Bounds on the magnetization of the ionic Hubbard model on a chain with pentagons and four sites per cell at n = 1

Spin-½ electrons move on an infinite one-dimensional lattice with sites A, B, C and D in each cell. Each cell's bonds, with the far end's cell offset in brackets, are of two types:
  α: A–B, B–C, C–D, A–D(1)
  β: A–A(1), C–C(1)
Coordination numbers are 4 for A and C, and 2 for B and D.

  H = −Σ_bonds t T_ij + Σ_sites [U d_i + ε n_i],

with T_ij = Σ_σ (c†_iσ c_jσ + h.c.), n_i = n_i↑ + n_i↓ and d_i = n_i↑ n_i↓. Here t = 1 and U = 4; ε = −2 on A and C; ε = 2 on B and D. There is n = 1 electron per site. Let m be twice the total Sᶻ per site, and e(m) the lowest energy per site at that m. How large can m be in a ground state, with and without a field term −b m?

Bounds are rounded outwards (lower ones down, upper ones up), and the lines' intercepts down. Percentages come from the printed numbers, and the percentage of saturation is rounded up.

Lower bounds come from Anderson's argument. In a symmetry-averaged state equivalent terms have equal means, so one cell of H − μ Σ n_i − 2bSᶻ has the same mean as any cluster operator h with the same total coefficient for each type of term. That mean is at least the lowest level of h over all particle numbers. The equivalent sites are A ~ C and B ~ D. The coefficients are optimized on the sites A0 B0 C0 C1, and then on A0 B0 C0 B1 C1 D1 C2, there with T_ij and S_i·S_j allowed on further pairs (S_i the spin at i), in 5 s a point. Sites are named by position, so B1 is site B of cell 1. Upper bounds are from matrix-product states of bond dimension up to 56. The gap between the two is given relative to the energy 1.141 that the lowest trial state gains over uncorrelated sites, filled at random so as to minimize just the on-site terms. These have energy 0.

At m = 1/4, with sites numbered from 1 as listed, the coefficients on four sites, at μ = 2.15 and b = 0.77, round to
  h = −1.37 T_12 − 2.63 T_23 − 2 T_34 + 0.88 d_1 + 5.14 d_3 + 1.98 d_4 + 8 d_2 − 0.62 n_1 − 5.57 n_3 − 2.11 n_4 − 0.3 n_2 − 0.82 Sᶻ_1 − 2.32 Sᶻ_3 + 0.06 Sᶻ_4 − 3.08 Sᶻ_2.
With 0, 1, 2, … electrons the lowest levels are about 0.00, −8.45, −12.52, −14.67, −15.198, −15.193, −14.05, −11.40, −1.20. The proved minimum gives e ≥ [−15.1984 + 2.15 × 4 + 0.77]/4 ≥ −1.458. A separate certificate, not shown, has less rounded coefficients, and its own minimum over all particle numbers gives −1.456.

At m = 5/6, the coefficients on four sites, at μ = 1.7 and b = 2.34, round to
  h = −1.7 T_12 − 2.3 T_23 − 2 T_34 + 1.2 d_1 + 4.78 d_3 + 2.02 d_4 + 8 d_2 − 1.59 n_1 − 4.17 n_3 − 1.64 n_4 + 0.6 n_2 − 1.62 Sᶻ_1 − 4.99 Sᶻ_3 − 2.75 Sᶻ_4 − 9.36 Sᶻ_2.
The levels are about 0.00, −8.66, −13.10, −15.30, −16.160, −16.160, −15.80, −11.59, 2.40. The proved minimum gives e ≥ [−16.1602 + 1.7 × 4 + 2.34 × 10/3]/4 ≥ −0.391. A separate certificate with less rounded coefficients gives −0.390.

The table's other lower bounds, including all those on 7 sites, come from separate certificates that are not shown. Unless stated otherwise, what follows uses the better lower bound in each row. Full polarization is m = 1. Each certificate holds at every m, as a line of slope b below e(m).
m | lower bound, 4 sites | lower bound, 7 sites | upper bound | gap | the better bound's line
0 | −1.540 | −1.195 | −1.141 | 4.7% | −1.195
1/4 | −1.456 | −1.149 | −1.000 | 13% | −1.271 + 0.487m
1/2 | −1.161 | −0.914 | −0.773 | 12% | −1.629 + 1.43m
2/3 | −0.780 | −0.655 | −0.554 | 8.9% | −1.781 + 1.688m
3/4 | −0.585 | −0.503 | −0.427 | 6.7% | −2.01 + 2.009m
5/6 | −0.390 | −0.335 | −0.292 | 3.8% | −2.01 + 2.009m
The fully polarized state is a single product state, with e(1) = 0 exactly.

Without a field, no line may lie above a trial energy at the ground state's m. Here the state with m = 0 reaches −1.141, so m ≤ (−1.141 + 1.271)/0.487 ≤ 0.27. That is 27% of saturation at most. By convexity and spin reversal e(0) is the minimum, so full polarization costs at least 0.000 + 1.141 = 1.141 and at most 0.000 + 1.195 = 1.195 per site. To beat the state with m = 5/6, saturation needs b ≥ (0.000 + 0.292)/(1/6) ≥ 1.752.

In a field, m minimizes e − bm. A line a + sm and a trial value Φ of e − bm then require a + (s − b)m ≤ Φ.
  At b = 0.4 the state with m = 0 reaches −1.141, so m ≤ (−1.141 + 1.629)/(1.43 − 0.4) ≤ 0.48.
  At b = 0.8 the state with m = 1/4 reaches −1.200, so m ≤ (−1.200 + 1.781)/(1.688 − 0.8) ≤ 0.66.
  At b = 1.2 the state with m = 1/2 reaches −1.373, so m ≥ (−1.373 + 1.195)/(0 − 1.2) ≥ 0.14 and m ≤ (−1.373 + 2.010)/(2.009 − 1.2) ≤ 0.79.
  At b = 1.6 the state with m = 3/4 reaches −1.627, so m ≥ (−1.627 + 1.271)/(0.487 − 1.6) ≥ 0.31 and m ≤ (−1.627 + 2.010)/(2.009 − 1.6) ≤ 0.94.

Convexity also brackets the field that holds a given m between chords (lower limits under 0.01 are left out):
  m = 1/4: b ≤ (−0.554 + 1.149)/(5/12) ≤ 1.43
  m = 1/2: b ≥ (−0.914 + 1.141)/0.5 ≥ 0.45 and b ≤ (0.000 + 0.914)/0.5 ≤ 1.83
  m = 2/3: b ≥ (−0.655 + 1.000)/(5/12) ≥ 0.82 and b ≤ (0.000 + 0.655)/(1/3) ≤ 1.97
  m = 3/4: b ≥ (−0.503 + 0.773)/0.25 ≥ 1.08 and b ≤ (0.000 + 0.503)/0.25 ≤ 2.02
  m = 5/6: b ≥ (−0.335 + 0.773)/(1/3) ≥ 1.31 and b ≤ (0.000 + 0.335)/(1/6) ≤ 2.01